Making a bootstrap see the offset charge of a loop of four Josephson junctions

Superconducting islands 1, 2 and 3 and the ground, 0, are joined by the junctions 1–0, 1–3, 2–0 (area 0.5) and 2–3 (area 0.5, flux phase π). A junction of the default area, 1, has capacitance C and Josephson energy 0.25, in units of e²/2C. A further capacitance C joins each of 1–0, 2–0 and 3–0. H = 4(n − g)ᵀc⁻¹(n − g) + V, where c is the capacitance matrix in units of C, nⱼ = −i ∂/∂φⱼ counts Cooper pairs, with no cut-off, the offset charges are g = (0.4, 0.5, 0.75), and
  V = −0.25 cos φ₁ − 0.125 cos φ₂ − 0.25 cos(φ₁ − φ₃) + 0.125 cos(φ₂ − φ₃).
Bound the ground energy E₀.

Bounds, including those on the charging energy, ε and the shift, are rounded outwards (lower ones down, upper ones up). Gaps and percentages come from the printed numbers.

Here c = [3, 0, −1; 0, 2, −0.5; −1, −0.5, 2.5], so the charging energy at g = 0 is (76n₁² + 16n₁n₂ + 64n₁n₃ + 104n₂² + 48n₂n₃ + 96n₃²)/49. With the offsets it is (1900n₁² + 400n₁n₂ + 1600n₁n₃ + 2600n₂² + 1200n₂n₃ + 2400n₃² − 2920n₁ − 3660n₂ − 4840n₃ + 3314)/1225. With uⱼ = exp(iφⱼ), n − g has the same commutators as n, so squares alone can't prove more than the ground energy at g = 0. But charges are integers, which makes each of these products P nonnegative:
  n₁(n₁ − 1), n₂(n₂ − 1), n₃(n₃ − 1), (n₁ + n₂)(n₁ + n₂ − 1), (n₁ + n₃ − 1)(n₁ + n₃ − 2), (n₂ + n₃ − 1)(n₂ + n₃ − 2), (n₁ − n₃)(n₁ − n₃ + 1), (n₁ − n₂)(n₁ − n₂ + 1), (n₂ − n₃)(n₂ − n₃ + 1), (n₁ + n₂ + n₃ − 1)(n₁ + n₂ + n₃ − 2)

Subtracting
  0.8n₁(n₁ − 1) + 1.8n₂(n₂ − 1) + 0.1n₃(n₃ − 1)
leaves the charging energy (1840n₁² + 800n₁n₂ + 3200n₁n₃ + 790n₂² + 2400n₂n₃ + 4555n₃² − 3880n₁ − 2910n₂ − 9435n₃ + 6628)/2450, which is at least 0.6449 for all real n. Its offset can only raise the energy, so E₀ ≥ 0.6449 + min ε, where ε is the local energy of any exp F under (368n₁² + 160n₁n₂ + 640n₁n₃ + 158n₂² + 480n₂n₃ + 911n₃²)/490 + V. Take
  F = 0.25 cos φ₁ + 0.24 cos φ₂ + 0.17 cos(φ₁ − φ₃) − 0.08 cos(φ₂ − φ₃)
  ∂₁F = −0.25 sin φ₁ − 0.17 sin(φ₁ − φ₃)
  ∂₂F = −0.24 sin φ₂ + 0.08 sin(φ₂ − φ₃)
  ∂₃F = 0.17 sin(φ₁ − φ₃) − 0.08 sin(φ₂ − φ₃)
  ε = (−543375 − 610000 cos φ₁ − 466600 cos φ₂ − 72288 cos φ₃ + 230000 cos 2φ₁ + 96000 cos(φ₁ + φ₂) − 277400 cos(φ₁ − φ₃) + 21232 cos(φ₁ − φ₂) + 91008 cos 2φ₂ + 282600 cos(φ₂ − φ₃) + 40800 cos(2φ₁ − φ₃) − 34560 cos(φ₁ + φ₂ − φ₃) − 96000 cos(φ₁ − φ₂ + φ₃) + 130560 cos(φ₁ − φ₂ − φ₃) + 31488 cos(2φ₂ − φ₃) + 184671 cos(2φ₁ − 2φ₃) − 117232 cos(φ₁ + φ₂ − 2φ₃) + 37696 cos(2φ₂ − 2φ₃))/9800000
A sum of squares proves ε ≥ −0.17, so E₀ ≥ 0.4749. On the charge states (0, 0, 1), (0, 1, 1), (1, 0, 0), (1, 0, 1), (1, 1, 0), (1, 1, 1),
  H = [874/1225, −0.0625, −0.125, −0.125, 0, 0; −0.0625, 1014/1225, 0, 0, −0.125, −0.125; −0.125, 0, 2294/1225, 0, −0.0625, 0; −0.125, 0, 0, 1454/1225, 0.0625, −0.0625; 0, −0.125, −0.0625, 0.0625, 1634/1225, 0; 0, −0.125, 0, −0.0625, 0, 1994/1225],
and the vector (1, 0.43, 0.11, 0.23, 0.07, 0.07) gives E₀ ≤ 0.645.

Level L imposes ⟨O†O⟩ ≥ 0 on products of up to L of V's exponentials, or up to L − 1 and one charge, and ⟨O†PO⟩ ≥ 0 on products of up to L − 1. The duals are checked exactly. The gap is the distance to the best upper bound, relative to the shift E₀(g) − E₀(0) ≈ 0.670.

L | free moments | lower bound without P | with P | gap | seconds
1 | 38 | −0.08 | 0.52 | 0.16 | 0.05
2 | 340 | −0.0403 | 0.6286 | 0.0024 | 10

A trial state with all |nⱼ| ≤ 9 gives E₀ ≤ 0.6302. At g = 0, the last bound without P and a similar trial state put E₀(0) in [−0.0403, −0.0400], so the shift lies in [0.6686, 0.6705].

kept at level 2 (selected cases) | lower bound | part of the full gain
no P | −0.0403 | 0%
only ⟨P⟩ ≥ 0 | 0.5861 | 93.6%
only single islands' P | 0.6231 | 99.2%
only P = n₁(n₁ − 1) | 0.1514 | 28.7%
only P = n₂(n₂ − 1) | 0.4158 | 68.2%
only P = n₃(n₃ − 1) | 0.0573 | 14.6%
only P = (n₁ + n₂)(n₁ + n₂ − 1) | −0.0327 | 1.1%
only P = (n₁ + n₃ − 1)(n₁ + n₃ − 2) | −0.0157 | 3.7%
only P = (n₂ + n₃ − 1)(n₂ + n₃ − 2) | 0.0298 | 10.5%
only P = (n₁ + n₂ + n₃ − 1)(n₁ + n₂ + n₃ − 2) | 0.0642 | 15.6%
everything | 0.6286 | 100%

The last optimum without P has ⟨n⟩ = g, and its least ⟨P⟩ is ⟨n₂(n₂ − 1)⟩ = −0.25, which no integer charge allows.

As the first offset varies, with the products P shifted to follow it:

g₁ | E₀, from level 2 and a trial state
0 | [0.47500, 0.47546]
0.2 | [0.49823, 0.49885]
0.6 | [0.7311, 0.7336]
0.8 | [0.56484, 0.56561]